Relaxation rate of a facilitated spin chain with a softened constraint

In equilibrium the sites of an infinite chain independently hold 0 or 1, with probabilities 1/4 and 3/4. Site i is redrawn at rate 1 if at least one of the sets {i − 2, i − 1, i + 2} and {i − 1, i + 1, i + 2} holds only 1's, and at rate 1/20 otherwise. Bound the generator's gap Δ.

All bounds are rounded outwards (lower ones down, upper ones up). The percentage width comes from the printed bounds, as does the percentage after “at least”, which is rounded down.

Minus the generator is H = Σhᵢ, where hᵢ = g(1 − average over site i), and the rate g depends on the context, which is written with a dot for that site. Comparison with independent sites gives Δ ≥ 1/20.

On 2 free sites (in parentheses) between fixed ones, the nonzero blocks of H are
00(00,01,10,11)00 (and 7 more with this spectrum): [[6,−3,−3,0], [−1,4,0,−3], [−1,0,4,−3], [0,−1,−1,2]]/80, eigenvalues 0, 1/20 (×2), 1/10
00(00,01,10,11)11 (and 4 more with this spectrum): [[6,−3,−3,0], [−1,4,0,−3], [−1,0,61,−60], [0,−1,−20,21]]/80, characteristic polynomial x(20x − 1)(1600x² − 1760x + 141), eigenvalues 0, 1/20, (22 − 7√7)/40, (22 + 7√7)/40
01(00,01,10,11)11: [[6,−3,−3,0], [−1,61,0,−60], [−1,0,61,−60], [0,−20,−20,40]]/80, characteristic polynomial x(80x − 61)(80x² − 107x + 8), eigenvalues 0, 0.0795, 61/80, 1.26
11(00,01,10,11)10: [[63,−3,−60,0], [−1,61,0,−60], [−20,0,23,−3], [0,−20,−1,21]]/80, eigenvalues 0, 1/20, 1, 21/20
11(00,01,10,11)11: [[63,−3,−60,0], [−1,61,0,−60], [−20,0,80,−60], [0,−20,−20,40]]/80, characteristic polynomial x(x − 1)(80x² − 164x + 65), eigenvalues 0, (41 − √381)/40, 1, (41 + √381)/40

On 3 free sites, the slowest blocks of H are
00(000,001,010,011,100,101,110,111)00 (and 1 more with this spectrum): [[9,−3,−3,0,−3,0,0,0], [−1,7,0,−3,0,−3,0,0], [−1,0,7,−3,0,0,−3,0], [0,−1,−1,5,0,0,0,−3], [−1,0,0,0,7,−3,−3,0], [0,−1,0,0,−1,5,0,−3], [0,0,−1,0,−1,0,5,−3], [0,0,0,−1,0,−1,−1,3]]/80, eigenvalues 0, 1/20 (×3), 1/10 (×3), 3/20
00(000,001,010,011,100,101,110,111)01 (and 4 more with this spectrum): [[9,−3,−3,0,−3,0,0,0], [−1,7,0,−3,0,−3,0,0], [−1,0,7,−3,0,0,−3,0], [0,−1,−1,5,0,0,0,−3], [−1,0,0,0,7,−3,−3,0], [0,−1,0,0,−1,5,0,−3], [0,0,−1,0,−1,0,62,−60], [0,0,0,−1,0,−1,−20,22]]/80, characteristic polynomial x(20x − 1)²(10x − 1)²(64000x³ − 80000x² + 15440x − 751), eigenvalues 0, 1/20 (×2), 0.0787, 1/10 (×2), 0.145, …

Upper bounds. A test function Σₓe^(ikx)uₓ gives Δ ≤ f/S, its Dirichlet form over its variance, per site. Below, [w] is 1 where the string w occurs and 0 elsewhere. For u = [000] at k = 0, f sums probability × rate × |change|² over one direction of each move that contributes: 00(1→0)00 3/1024 × 1/80 × 9; 00(1→0)01 9/1024 × 1/80 × 4; 00(1→0)1 9/256 × 1/80 × 1; 10(1→0)00 9/1024 × 1/80 × 4; 10(1→0)01 27/1024 × 1/80 × 1; 1(1→0)00 9/256 × 1/80 × 1. S is the Fourier sum of the covariances at all distances, and both come from unrounded values. The best few distinct bounds from each length of string, with k the best multiple of π/2 or π/3 for each u:
u | mean | covariance at distance 0, 1, … | k | S | f | Δ ≤
[0] | 1/4 | 3/16 | 0 | 3/16 | 0.1033 | 0.551
[00] | 1/16 | 15/256, 3/256 | 0 | 21/256 | 0.02465 | 0.301
[01] | 3/16 | 39/256, −9/256 | π | 57/256 | 0.0880 | 0.396
[000] | 1/64 | 63/4096, 15/4096, 3/4096 | 0 | 99/4096 | 99/40960 | 1/10
[010] | 3/64 | 183/4096, −9/4096, 27/4096 | π | 255/4096 | 0.02355 | 0.379
[0001] | 3/256 | 759/65536, −9/65536, −9/65536, −9/65536 | 0 | 705/65536 | 0.00118 | 0.110
[11000] | 9/1024 | 0.00871, −0.0000772, −0.0000772, −0.0000772, … | π/3 | 0.00894 | 0.00113 | 0.127
[110001] | 27/4096 | 0.00655, −0.0000435, −0.0000435, −0.0000435, … | π/3 | 0.00669 | 0.000992 | 0.149
Optimizing u on 2, 3, 7, 9 sites (2, 4, 64, 256 parameters, 0.6 s) gives Δ ≤ 0.296, 0.0966, 0.085181, 0.085163 at k = 0.

Lower bounds. Let εₘ be the least nonzero level of m consecutive terms with the worst fixed boundary. Terms more than 2 apart commute, so their products are ≥ 0, and ‖h‖ ≤ 1. Squaring the block and adding its translates, as Knabe did, then gives Δ ≥ (mεₘ − 2²)/(m − 2), which no length below makes positive. More flexibly, a semidefinite program makes Σᵢⱼhᵢhⱼ/(m − |i − j|) − γΣhᵢ/m + Y⊗1 − 1⊗Y ≥ 0 on the block, where Y acts on the excited states of m − 1 terms, within each class of strings that they connect. Over all translates Y cancels and only distant products are missing, so H² ≥ γH and Δ ≥ γ.
m | largest matrix | εₘ ≥ | that boundary | unknowns in Y | γ | seconds
3 | 8 | 1/20 | 00…00 | 96 | 0.0448 | 0.1
4 | 16 | 1/20 | 00…00 | 448 | 0.0832 | 0.2
5 | 32 | 1/20 | 00…00 | 1920 | 0.08495 | 3
6 | 64 | 1/20 | 00…00 | 7936 | 0.085092 | 86
7 | 128 | 0.049999 | 00…00 | – | not run | 0.2
8 | 256 | 0.049999 | 00…00 | – | not run | 0.8

What mattered at m = 5. Each version of that inequality is limited by a worst block state (uncertified), whose products at distance 0, 1, … add up to about the best γ, in units of its energy. With Y = 0 it has 33, ≈0, ≈0, 33, 33% (100% in all before rounding) of its energy on successive terms (averaged over degenerate states), whereas Y forces equal shares.
version | % of its energy in the leading contexts | products by distance | γ
Y = 0 | 11·10: 24, 11·00: 14, 10·10: 11, 00·11: 9, the rest: 42 | 0.0500, ≈0, ≈0, ≈0, ≈0 | 0.0499
no products beyond distance 2 | 01·11: 14, 11·10: 12, 01·01: 11, 11·11: 10, the rest: 53 | 0.2895, −0.0507, −0.1661 | 0.0726
full | 10·01: 13, 00·01: 12, 11·00: 10, 00·11: 9, the rest: 56 | 0.0740, 0.0067, −0.0027, 0.0063, 0.0006 | 0.08495

So 0.085092 ≤ Δ ≤ 0.085163, a width of 0.083% of the upper bound. The level ε₈ ≤ 0.050001, with 33, ≈0, ≈0, ≈0, ≈0, ≈0, 33, 33% (100% in all before rounding) of its energy on successive terms (averaged over its degenerate states), lies at least 41% below Δ: the ends put it inside the bulk gap.